Finite-size gap criteria for a 4-state chain with a matrix-product ground state

On an infinite chain with the states |0⟩, |1⟩, |2⟩, |3⟩, Ω has amplitudes ⋯A(s₁)A(s₂)⋯, where
A(0) = [[1,−1], [−1,0]]
A(1) = [[0,1], [0,2]]
A(2) = [[0,0], [1,0]]
A(3) = [[1,0], [1,0]]
In H = Σhᵢ, each h projects 2 adjacent sites on the kernel of their density matrix in Ω. Bound the bulk gap Δ.

All bounds are rounded outwards (lower ones down, upper ones up). The percentage width comes from the printed bounds, as does the percentage after “at least”, which is rounded down.

The entries of A(s₁)A(s₂) give the 2-site states that occur in Ω:
(1,1): 2|00⟩ − |02⟩ − |10⟩ + |12⟩ + |13⟩ + |30⟩ + |33⟩
(1,2): −|00⟩ − |01⟩ + 2|11⟩ − |30⟩ + |31⟩
(2,1): −|00⟩ − |03⟩ − 2|10⟩ + 2|12⟩ + 2|13⟩ + |20⟩ + |23⟩ + |30⟩ + |33⟩
(2,2): |00⟩ − |01⟩ + 4|11⟩ − |20⟩ + |21⟩ − |30⟩ + |31⟩
They span 4 of 16 dimensions. Products of length 1 span all 2×2 matrices and 2 sites have exactly 4 zero-energy states. So on any longer stretch those differ only by their end indices, and Ω is the infinite chain's only one. The range of h is the orthogonal complement, spanned by these vectors:
|22⟩
|32⟩
|01⟩ + |31⟩; |03⟩ + |23⟩; |10⟩ + |12⟩; |10⟩ + |13⟩; |02⟩ + |03⟩ + |33⟩; |03⟩ + |20⟩ + |21⟩; |10⟩ + |23⟩ + |33⟩; |01⟩ − |10⟩ − |23⟩ − |30⟩; |00⟩ + |02⟩ − |03⟩ + |20⟩ − |21⟩ − |30⟩; |01⟩ + |10⟩ + |11⟩ + |20⟩ − |21⟩ + |30⟩

H² is H plus anticommutators, and only those of overlapping terms can be negative. Projectors obey {h₁,h₂} ≥ −c(h₁ + h₂), where c² is the largest eigenvalue x < 1 of h₁h₂. Its distinct blocks with such an x above 0:
On the 62 states connected to |000⟩ h₁ and h₂ have ranks 46 and 46; x = 0.363
So c ≤ 0.603: H² ≥ (1 − 2c)H has coefficient −0.206 and fails.

Finite-size criteria. Let εₘ be the least nonzero level of m consecutive terms. Here ε₄ ≥ 0.1476, so for weights wⱼ the translates of (Σwⱼhⱼ)² sum to at least ε₄(Σwⱼ)²H/4, by Cauchy–Schwarz. That sum counts the products of terms n apart with weight qₙ = Σwⱼwⱼ₊ₙ. Compared with q₁H², it lacks only products of commuting terms, which are ≥ 0, and h² = h bounds its excess.
Knabe's flat weights: w = (1, 1, 1, 1), q = (4, 3, 2, 1), so 3H² + H ≥ (4²/4)·0.1476H, which is empty unless ε₄ > 1/4.
Gosset and Mozgunov's j(m + 1 − j): w = (2, 3, 3, 2), q = (26, 21, 12, 4), so 21H² + 5H ≥ (10²/4)·0.1476H, which is empty unless ε₄ > 1/5.

The transfer map E(X) = ΣA(s)XA(s)ᵀ is [[2,−1,−1,2], [0,0,1,2], [0,1,0,2], [3,0,0,4]] on X₁₁,X₁₂,X₂₁,X₂₂. From (x + 1)(x − 5)(x² − 2x − 2) = 0 its top eigenvalue is λ = 5, with left eigenvector L = [[4,−1], [−1,4]] and right R = [[2,3], [3,6]]. The next in modulus is 2.73, so the correlation length is 1.65.

One site has density matrix [[14,−27,−7,−9], [−27,96,21,27], [−7,21,8,6], [−9,27,6,12]]/130. A single mode Σₓe^(ikx)(Oₓ − ⟨O⟩)Ω is orthogonal to Ω, so Δ is at most its energy f/S, where f and S are the Fourier sums over all x of ⟨O₀†HOₓ⟩ and of the connected Cₓ = ⟨O₀†Oₓ⟩. Cₓ and S come from unrounded values. The 9 best distinct bounds from the |s⟩⟨t|, with k the best multiple of π/2 or π/3 for each O:
O | ⟨O⟩ | C₀, C₁, C₂ | f | k | S | Δ ≤
|0⟩⟨0| | 7/65 | 406/4225, 68/4225, 0.00871 | 0.13619 − 0.0016419 cos k | 0 | 0.16674 | 0.807
|1⟩⟨0| | −27/130 | 0.0646, −27/16900, 0.00486 | 0.0930 − 0.00609 cos k | 0 | 0.0781 | 1.12
|1⟩⟨1| | 48/65 | 816/4225, 192/4225, 0.0159 | 0.21444 + 0.059990 cos k | 0 | 0.35918 | 0.765
|1⟩⟨2| | 21/130 | 0.0354, 21/3380, −21/84500 | 0.0401 + 0.0139 cos k | 0 | 0.0509 | 1.07
|1⟩⟨3| | 27/130 | 0.0492, −27/16900, 0.00671 | 0.0521 − 0.00577 cos k | 0 | 0.0686 | 0.676
|2⟩⟨1| | 21/130 | 0.712, 21/3380, −21/84500 | 1.08 + 0.128 cos k | π | 0.698 | 1.37
|2⟩⟨2| | 4/65 | 244/4225, −16/4225, 24/21125 | 0.0863 − 0.00617 cos k | π | 0.0675 | 1.37
|3⟩⟨1| | 27/130 | 0.695, −27/16900, 0.00671 | 1.00 + 0.0878 cos k | π | 0.710 | 1.29
|3⟩⟨3| | 6/65 | 354/4225, 42/4225, −24/21125 | 0.1186 + 0.02854 cos k | π/2 | 0.08612 | 1.38
Optimizing a plane wave of one tensor B that replaces the A's on 1, 2, 3, 4 sites (12, 48, 192, 768 parameters, 3 s) gives Δ ≤ 0.147, 0.141, 0.138, 0.136 at k = 0.

The lower bounds from each length follow, but no length makes a finite-size criterion positive. A semidefinite program also finds a γ for which H² − γH splits into positive m-term pieces and positive distant products, so Δ ≥ γ.
m | largest matrix | εₘ ≥ | unknowns in the program | γ | seconds
2 | 62 | 0.3978 | 57 | fails (≈ −0.015) | 0.04
3 | 254 | 0.2200 | 1713 | 0.0317 | 4
4 | 1022 | 0.1476 | – | not run | 0.9

So 0.0317 ≤ Δ ≤ 0.136, a width of 77% of the upper bound. The level ε₄ exceeds Δ by at least 8.5%.

Multiplying A(0) by t and rebuilding h gives these brackets, from γ on 3 terms and B on 3 sites:
t | correlation length | Δ
1/3 | 0.485 | 0.564 to 0.601
1/2 | 0.604 | 0.397 to 0.553
1 | 1.65 | 0.0317 to 0.138
2 | 1.61 | 0 to 0.128
3 | 1.02 | 0 to 0.207